Can H₅⁴⁺ as a piece of the triangular lattice hold together at any size?

Nuclei 1–5, each of charge 1, are fixed in the xy plane at (0,0), (0,2), (1,1), (2,0) and (2,2), with x in units of 0.5a and y in units of 0.5a√3. An electron in ℝ³, at distances r₁, …, r₅ from them, has H = −½Δ − 1/r₁ − … − 1/r₅ in atomic units. Does its ground energy E(a), plus the nuclear repulsion, ever fall below hydrogen's −0.5? If the charges are multiplied by t, below which t* does some size fall under the scaled atom's −0.5t²?

Bounds are rounded outwards (lower ones down, upper ones up), with coefficients of −1/a² rounded up and sizes after "up to" rounded down. The gap comes from the printed bounds.

The point group D₂h makes the sites within {1,2,4,5} equivalent. The repulsion is u/a with u = 6/1 + 2/1.73 + 2/2, which with exact distances is between 8.15 and 8.16. So H₅⁴⁺ can be bound only where B = a(−0.5 − E) exceeds u.

Large a. For any vector field F, ‖∇ψ + Fψ‖² ≥ 0 shows that E is above the least value of W = potential + ½div F − ½F². Take F radial, of size Z(1 − r²/(0.5a)²), within 0.5a of each nucleus Z, and zero elsewhere. There the other charges Z′, at distances xa, attract by at most Φ/a + Gr/a², with Φ = Σ Z′/x and G = Σ Z′/(x(x − 0.5)). So W ≥ −Z²/2 − Φ/a − Gr/a² + (Z²r²/2 − 2Zr)/(0.5a)². Minimizing over r leaves −Z²/2 − Φ/a − (2 + 0.25G/Z)²/(0.5a²). Outside, W is harmonic, and it jumps up on leaving a sphere, so it is no lower. With exact distances and Φ and G rounded up, E is above the least of these:
site 1: Φ = 2/1 + 1/1.73 + 1/2 ≈ 3.08 and G = 2/(1×0.5) + 1/(1.73×1.23) + 1/(2×1.5) ≈ 4.81, giving −0.5 − 3.08/a − 20.6/a²;
site 3: Φ = 4/1 ≈ 4 and G = 4/(1×0.5) ≈ 8, giving −0.5 − 4/a − 32/a².

Small a. E rises with a (Lieb–Simon) from the united atom's −12.5, so B ≤ u up to a = 8.15/12 ≥ 0.67. Birman–Schwinger floors carry that on. They keep 6 shells of Sturmians a site, and overstate the attraction by giving all later shells the next one's strength, 1/7:
E(0.67) ≥ −5.29 covers a ≤ 8.15/4.79, so up to 1.7.
E(1.7) ≥ −2.85 covers a ≤ 8.15/2.35, so up to 3.4.
E(3.4) ≥ −1.74 covers a ≤ 8.15/1.24, so up to 6.5.
E(6.5) ≥ −1.27 covers a ≤ 8.15/0.77, so up to 10.
From 10 on, the large-a formula gives B ≤ 7.2 ≤ 8.15. So no size of this H₅⁴⁺ is bound. With 1, 2, 3 and 4 shells the steps only get to 1.9, 3.6, 5.3 and 7.2. It takes 4 steps with 6 shells (0.1 s) and 4 steps with 8 shells (0.2 s).

Charges times t, at size a/t, have t² times the energy and t³ times the repulsion, so t* = sup B/u. (Below it the cluster beats one atom and bare nuclei, though it may still break up in other ways.) The floors below use 16 shells, or where starred Neumann bracketing with a sphere around each nucleus. Between rows E rises, and a²E lies above its chord, being a minimum of functions linear in a. That gives a ceiling on B throughout the stretch from the row before. The last column, from Gaussians, is uncertified.
a | E ≥ | B ≤ | B ≤, throughout | B ≈
0.5 | −6.238 | 2.87 | 3.12 | 2.87
1 | −4.105 | 3.61 | 3.61 | 3.60
1.5 | −3.105 | 3.91 | 3.91 | 3.91
2 | −2.521 | 4.05 | 4.05 | 4.04
2.5 | −2.138 | 4.10 | 4.10 | 4.09
3 | −1.869 | 4.11 | 4.12 | 4.10
4 | −1.520 | 4.08 | 4.13 | 4.07
5 | −1.311 | 4.06 | 4.10 | 4.03
6 | −1.175 | 4.05 | 4.08 | 4.01
8 | −1.012 | 4.10 | 4.15 | 4.00
10 | −0.9190 | 4.19 | 4.22 | 4.00
12 | −0.8612 | 4.34 | 4.34 | 4.00
15 | −0.8102 | 4.66 | 4.66 | 4.00
20 | −0.7733 | 5.47 | 5.47 | 4.00
25 | −0.7071* | 5.18 | 5.50 | 4.00
Beyond 25, the large-a formula gives B ≤ 5.28. At a = 3 a Sturmian trial function has E ≤ −1.864, so B reaches 4.09. The ceiling 5.5 comes from 20 ≤ a ≤ 25, where B is really about 4.00, so most of the slack there is in the floors. So 4.09/8.16 ≤ t* ≤ 5.5/8.15, or t* is in [0.501, 0.675], a gap of 35% of the lower end.